A lower bound worked in full for H₂NS with N–S at 2.4 Å, (3e, 3o)

The model geometry is planar C2v, with these bond lengths in Å: N–S 1.64; each N–H 1.02. Angle: H1–N–H2 116°. From there N–S is set to 2.4 Å, the pieces moving rigidly. H is the Coulomb Hamiltonian of 3 electrons in the 3 natural orbitals of a ²B₁ CASSCF/cc-pVDZ solution, with 11 inner orbitals (6 a₁, 2 b₁, 3 b₂) kept full.

Orbitals (C2v labels; main atomic weights):
1 (a₁): σ(N–S); S 3p 48%, N 2p 42%
2 (b₁): S 3pπ
3 (a₁): σ*(N–S); S 3p 52%, N 2p 37%

With E_pq = Σ_σ a†_pσ a_qσ, and leaving out the constant energy of the nuclei and inner orbitals, H = Σ h_pq E_pq + ½ Σ (pq|rs)(E_pq E_rs − δ_qr E_ps). The integrals below, rounded to whole millihartrees (mEh), define this finite model, whose lower bounds say nothing about the continuum. Those not related to them by permutation symmetry are zero.
h₁₁ = −1201, h₂₂ = −1092, h₃₃ = −1014, h₁₃ = 20
(11|11) = 438, (22|22) = 480, (33|33) = 458, (11|22) = 324, (11|33) = 440, (22|33) = 347
(12|12) = 12, (13|13) = 171, (23|23) = 17
(11|13) = 65, (12|23) = −12, (13|22) = −98, (13|33) = 54

Enclose its lowest doublet energy E by a trial state and a certificate short enough to check.

Energy bounds are rounded outwards (lower ones down, upper ones up), and floors on eigenvalues and the certificate's constant are rounded down. Gaps come from the printed energies.

The determinant Φ with occupations |210⟩ has E₀ = 2h₁₁ + h₂₂ + (11|11) + 2(11|22) − (12|12) = −2420. These orthogonal functions have its spin:
E₃₁²Φ/2, with coupling to Φ (13|13) = 171, lies −2h₁₁ + 2h₃₃ − (11|11) + (33|33) − 2(11|22) + 2(22|33) + (12|12) − (23|23) = 435 above it
E₃₂E₂₁Φ, with squared norm 2 and coupling to Φ h₁₃ + (11|13) + (12|23) + (13|22) = −25
On Φ and these, H − E₀ has the lower triangle [0; 171, 435; −25, 0, 299]. The coefficients 1, −0.35, 0.06 give E ≤ −2420 − 68.3361/1.1297 ≤ −2480.49. Full CI, which is numerically exact, gives E ≤ −2481.876, so the correlation energy E₀ − E is 61.876 mEh.

On 3 electrons, H is a sum over pairs of K = (h + h′)/2 + v, where h and h′ act on the pair's two electrons and v is their repulsion. A doublet has on average 1.5 singlet and 1.5 triplet pairs. Each costs at least K's lowest eigenvalue for its spin (the D condition). The normalized pair 11 has 2×(−1201)/2 + 438 = −763.0, and 12 has (−1201 − 1092)/2 + 324 ± 12. Here are K's blocks, as rounded lower triangles, each with a floor on its eigenvalues that was proved by exact elimination.
Singlet 11, 13, 22, 33: [−763.0; 106.1, −496.5; 12.0, −17.0, −612.0; 171.0, 90.5, 17.0, −556.0] ≥ −866.6
Singlet 12, 23: [−810.5; −100.0, −689.0] ≥ −866.8
Triplet 12, 23: [−834.5; 76.0, −723.0] ≥ −873.1
Triplet 13: −838.5
So E ≥ −1.5×866.8 − 1.5×873.1 ≥ −2609.9, a gap of 207% of the correlation energy.

Holes give the Q condition. The full shell has the Fock elements F₁₁ = −1201 + 438 + 2×324 − 12 + 2×440 − 171 = 582, F₂₂ = −1092 + 480 + 2×324 − 12 + 2×347 − 17 = 701, F₃₃ = −1014 + 458 + 2×440 − 171 + 2×347 − 17 = 830 and F₁₃ = −45, and the energy tr(h + F) = −1194. Its 3 holes have −F for h and the same repulsion, and form 1.5 singlet and 1.5 triplet pairs.
Singlet 11, 13, 22, 33: [−144.0; 123.7, −95.0; 12.0, −17.0, −221.0; 171.0, 108.2, 17.0, −372.0] ≥ −468.6
Singlet 12, 23: [−305.5; −87.5, −401.5] ≥ −453.4
Triplet 12, 23: [−329.5; 63.5, −435.5] ≥ −465.3
Triplet 13: −437.0
So E ≥ −1194 − 1.5×468.6 − 1.5×465.3 ≥ −2594.9, a gap of 183%.

Subtracting squares first does better. Let γ_pq = ⟨E_pq⟩ and Γ_pq,rs = Σ_στ ⟨a†_pσ a†_qτ a_sτ a_rσ⟩ = Γ_qp,sr = Γ_rs,pq in a real state, so that ⟨H⟩ = Σ h_pq γ_pq + ½ Σ (pr|qs) Γ_pq,rs. ‖B‖² is ⟨B†B⟩ summed over any spin components, P†_pq = a†_p↑a†_q↓ + a†_q↑a†_p↓ (one term if p = q), and σ_pq = a†_p σ a_q with Pauli's matrices.
s₁ = ‖P†₁₁ + 0.95P†₁₃ + 0.36P†₃₃‖² = 2.9346 − 1.9025γ₁₁ − 1.0321γ₃₃ − 2.584γ₁₃ + 0.5Γ₁₁,₁₁ + 0.9025Γ₁₃,₁₃ + 0.9025Γ₁₃,₃₁ + 0.0648Γ₃₃,₃₃ + 1.9Γ₁₁,₁₃ + 0.36Γ₁₁,₃₃ + 0.684Γ₁₃,₃₃
s₂ = ‖σ₁₃ − 0.33σ₃₁ + 0.16σ₂₂‖² = 0.3267γ₁₁ + 0.0768γ₂₂ + 3γ₃₃ − 2.2178Γ₁₃,₁₃ − 1.1089Γ₁₃,₃₁ − 0.0768Γ₂₂,₂₂ + 1.98Γ₁₁,₃₃ − 0.4288Γ₁₂,₂₃ − 0.2144Γ₁₂,₃₂
s₃ = ‖P†₂₂ + 0.11P†₁₁‖² = 1.0121 − 0.0121γ₁₁ − γ₂₂ + 0.00605Γ₁₁,₁₁ + 0.5Γ₂₂,₂₂ + 0.11Γ₁₁,₂₂

In ⟨H⟩ − 124.7s₁ − 42.3s₂ − 42.8s₃, these coefficients change:
constant: −2.9346×124.7 − 1.0121×42.8 ≥ −409.27
γ₁₁: −1201 + 1.9025×124.7 − 0.3267×42.3 + 0.0121×42.8 ≈ −977.06
γ₂₂: −1092 − 0.0768×42.3 + 42.8 ≈ −1052.45
γ₃₃: −1014 + 1.0321×124.7 − 3×42.3 ≈ −1012.2
γ₁₃: 40 + 2.584×124.7 ≈ 362.22
Γ₁₁,₁₁: 219 − 0.5×124.7 − 0.00605×42.8 ≈ 156.39
Γ₁₃,₁₃: 440 − 0.9025×124.7 + 2.2178×42.3 ≈ 421.27
Γ₁₃,₃₁: 171 − 0.9025×124.7 + 1.1089×42.3 ≈ 105.36
Γ₂₂,₂₂: 240 + 0.0768×42.3 − 0.5×42.8 ≈ 221.85
Γ₃₃,₃₃: 229 − 0.0648×124.7 ≈ 220.92
Γ₁₁,₁₃: 130 − 1.9×124.7 = −106.93
Γ₁₁,₂₂: 12 − 0.11×42.8 ≈ 7.29
Γ₁₁,₃₃: 171 − 0.36×124.7 − 1.98×42.3 ≈ 42.35
Γ₁₂,₂₃: −24 + 0.4288×42.3 ≈ −5.86
Γ₁₂,₃₂: −196 + 0.2144×42.3 ≈ −186.93
Γ₁₃,₃₃: 108 − 0.684×124.7 ≈ 22.71
Sharing each, unrounded, among its equal moments gives new integrals, and a new K.
Singlet 11, 13, 22, 33: [−664.28; 52.45, −467.99; 7.29, −16.97, −608.75; 42.35, 144.12, 17.00, −570.36] ≥ −681.39
Singlet 12, 23: [−678.75; −5.84, −668.32] ≥ −681.37
Triplet 12, 23: [−702.75; −0.02, −702.32] ≥ −702.76
Triplet 13: at least −678.73
So E ≥ −409.27 − 1.5×681.39 − 1.5×702.76 ≥ −2485.50, a gap of 5.9%, and with the short trial state −2485.50 ≤ E ≤ −2480.49.

What each square buys, with the weights optimized afresh each time:
square | E ≥ with those up to it | E ≥ with all but it
s₁ | −2508.2 | −2609.5
s₂ | −2494.3 | −2508.2
s₃ | −2485.5 | −2494.3

A semidefinite program over all squares of aa, a†a† and a†a (DQG) certifies −2483.713 (a gap of 3.0%, in 0.01 s). Adding T1 and T2′, the sums of two squares of cubic operators whose three-electron terms cancel, gives −2481.877 (exact but for rounding).